30 spin-polarized electrons in a three-dimensional parabolic dot

N = 30 spin-polarized electrons have H = Σ½(pᵢ² + rᵢ²) + ΣV(rᵢⱼ) on ℝ³, in oscillator units, with V = 4/r for each of 435 pair distances r. This is Hooke's atom with ω = 1/16 in atomic units. E is the ground-state energy.

Bounds are rounded outwards (lower ones down, upper ones up), and the constants in the Onsager bound in the safe direction. Gaps come from the printed numbers.

Filling shells gives 1 × 1.5 + 3 × 2.5 + 6 × 3.5 + 10 × 4.5 + 10 × 5.5 = 130 for V = 0, of which 128.5 is internal. Keeping fractions x of the internal kinetic energy and y of the trap leaves 128.5√(xy).

Tangent: convexity in r² gives 1/r ≥ 3/(2 × 5.15) − r²/(2 × 5.15³). Over 435 pairs that uses 30 × 4/5.15³ = 0.878536 of the trap, so E ≥ 1.5 + 128.5√0.121464 + 2610/5.15, at least 553.08.

Pairs: give them 0.4 of the kinetic energy and 0.93 of the trap, as 0.8p²/30 + 0.93r²/60 + 4/r each. Its levels are certified to be at least 1.2249 in odd states. So E ≥ 1.5 + 128.5√(0.6 × 0.07) + 435 × 1.2249 ≥ 560.66. Giving them everything, as Hall and Post do, yields 558.43.

Onsager: centre a countercharge 30 on the centre of mass, ρ = 0, filling a ball of radius 5.1. Its potential is at least 45(1 − ρ²/78.03)/5.1, and its self-energy is 540/5.1. Spreading each electron in a ball of radius 5.1/∛30 costs at most 0.9∛30/5.1. As field energy is positive, ΣV + 0.90463 × ½Σρᵢ² ≥ 4 × (158.823 − 16.451) up to rounding, so E ≥ 1.5 + 128.5√0.09537 + 569.488, at least 610.67.

From above, average the C(15, 10) determinants of least quanta at internal frequency Ω. By relative quanta q, with 1/r in units of √(Ω/2π):
q | pairs | ⟨1/r⟩ | product
1 | 2415/16 | 4/3 | 201.250
3 | 2715/16 | 1 | 169.688
5 | 1485/16 | 5/6 | 77.344
7 | 345/16 | 35/48 | 15.723
The sum is 464.005, so the energy is 1.5 + 64.25(Ω + 1/Ω) + 740.445√Ω, and Ω = 0.29 gives E ≤ 640.43.

Relative to the shift 640.43 − 130, the gaps are 17% for the tangent, 16% for pairs and 5.8% for Onsager, so 610.67 ≤ E ≤ 640.43.

For other N:
N | free | tangent point | tangent bound | radius | Onsager | Ω | upper
15 | 52.5 | 4.15 | 173.74 | 4.15 | 185.02 | 0.37 | 197.87
29 | 124.5 | 5.1 | 522.72 | 5.05 | 576.26 | 0.3 | 604.92
31 | 135.5 | 5.2 | 584.09 | 5.15 | 645.87 | 0.29 | 676.70
60 | 324 | 6.35 | 1754.67 | 6.35 | 1990.01 | 0.23 | 2057.83